Lower bounds from smaller clusters, for charges (−2, −2, +3, +2) of masses (3, 3, 2, 1) in a plane

Four point charges move in a continuous plane, with H = Σ pᵢ²/2mᵢ + Σᵢ<ⱼ qᵢqⱼ/rᵢⱼ and ħ = 1. Particles 1 to 4 have charges −2, −2, +3, +2 and masses 3, 3, 2, 1. E is the bottom of the spectrum, at zero total momentum, with identical particles symmetric in space. Labels such as 13 name groups of particles. Bound E by splitting H.

Bounds are rounded outwards (lower ones down, upper ones up). Gaps, and percentages of them, come from the printed numbers.

If H is split into pieces, E is at least the sum of their ground energies. An attraction −g/r with kinetic energy νk²/2, where the momentum k is conjugate to the separation, has the ground energy −2g²/ν. An isolated pair has ν = 1/mᵢ + 1/mⱼ:
attracting pairs | g | ν | energy alone
13, 23 | 6 | 5/6 | −86.4
14, 24 | 4 | 4/3 | −24

Drop the repulsions (12, 34) and divide each particle's kinetic energy equally among its attractions. Rounded down, the pairs get ν₁₃ = ν₂₃ = 5/12; ν₁₄ = ν₂₄ = 2/3, so E ≥ −2[2 × 36/(5/12) + 2 × 16/(2/3)] = −441.60. Better, particle 1 gives all to 13; 2 gives all to 23; 3 gives 0.5 to 13 and 0.5 to 23; 4 gives 0.5 to 14 and 0.5 to 24. Then ν₁₃ = ν₂₃ = 7/12; ν₁₄ = ν₂₄ = 0.5, and E ≥ −2[2 × 36/(7/12) + 2 × 16/0.5] ≥ −374.86.

At zero total momentum p₁ can be eliminated, and any combination Σcₙpₙ with cⱼ − cᵢ = 1 (and c₁ = 0) is conjugate to the separation of i and j. A semidefinite program picks
k₁₃ = 0.634p₂ + p₃ + 0.428p₄, ν₁₃ = 0.71
k₁₄ = 0.252p₂ + 0.17p₃ + p₄, ν₁₄ = 0.751
k₂₃ = −0.634p₂ + 0.366p₃ − 0.205p₄, ν₂₃ = 0.71
k₂₄ = −0.252p₂ − 0.082p₃ + 0.748p₄, ν₂₄ = 0.751
To three decimals, Σνk² is 0.666p₂² + 0.832p₃² + 1.331p₄² + 0.666p₂·p₃ + 0.665p₂·p₄ + 0.664p₃·p₄, and twice the kinetic energy is 0.667p₂² + 0.833p₃² + 1.333p₄² + 0.667p₂·p₃ + 0.667p₂·p₄ + 0.667p₃·p₄. Unrounded, the latter minus the former is positive semidefinite. So E ≥ −2[2 × 36/0.71 + 2 × 16/0.751] ≥ −288.04.

A triple can also keep part of a repulsion. Each takes a positive part of the kinetic form, which fixes its three ν (rounded here, with their shares of the isolated values; the rest of each is spent in triples that lack that pair). Its energy is at least inf (hφ)/φ for its Hamiltonian h and any φ > 0 (Barta). Here log φ is a polynomial of 255 terms in compactified distances, and Bernstein expansions verify the infimum. With optimized shares:
134 (and likewise 234): potential −1.86/r₁₃ − 4/r₁₄ + 3/r₃₄, with ν₁₃ = 0.2558 (31%), ν₁₄ = 0.9355 (70%), ν₃₄ = 0.4203 (28%). Its pair 14 alone would have −34.21, and the triple is above −34.707.
123: potential −4.14/r₁₃ − 4.14/r₂₃ + 4/r₁₂, with ν₁₃ = 0.5687 (68%), ν₂₃ = 0.5687 (68%), ν₁₂ = 0.2000 (30%). Its pair 13 alone would have −60.28, and the triple is above −72.742.
No attraction goes to 124. So E ≥ −2 × 34.707 − 72.742 ≥ −142.16.

From above, 200 correlated Gaussians give E ≤ −129.50, in ball arithmetic. Relative to that energy:
pieces | E ≥ | gap | seconds
pairs, equal shares | −441.60 | 241% | –
pairs, tuned shares | −374.86 | 189% | –
pairs, mixed momenta | −288.04 | 122% | 0.03
triples | −142.16 | 9.8% | 99
Thus −142.16 ≤ E ≤ −129.50, from the row for triples. Triples close 92% of the gap that pairs leave.

The rest is uncertified. The triples' own trial energies add up to −140.40, so up to about 14% of their gap comes from bounding them, and the rest from the splitting. With the repulsions dropped, the best triples would give about −276. In the Gaussian state the repulsion is 48.8 (12) and 39.9 (34), or 56% of the pairs' gap of 158.54. Each triple's mean in that state exceeds its bound. The last column is the loss, relative to |E|, of the best splitting without that triple and its copies.
triple | mean | excess, over all copies | loss without it
134 (×2) | −30.334 | 8.746 | 44%
123 | −68.842 | 3.900 | 43%

The relaxations' optimal ⟨1/r⟩, beside the Gaussian state's:
pairs | coupling | pairs' optimum | triples' optimum | Gaussians
12 | +4 | dropped | 10 | 12.2
13, 23 | −6 | 33.8 | 22 | 23.3
14, 24 | −4 | 21.3 | 11 | 8.46
34 | +6 | dropped | 6.3 | 6.65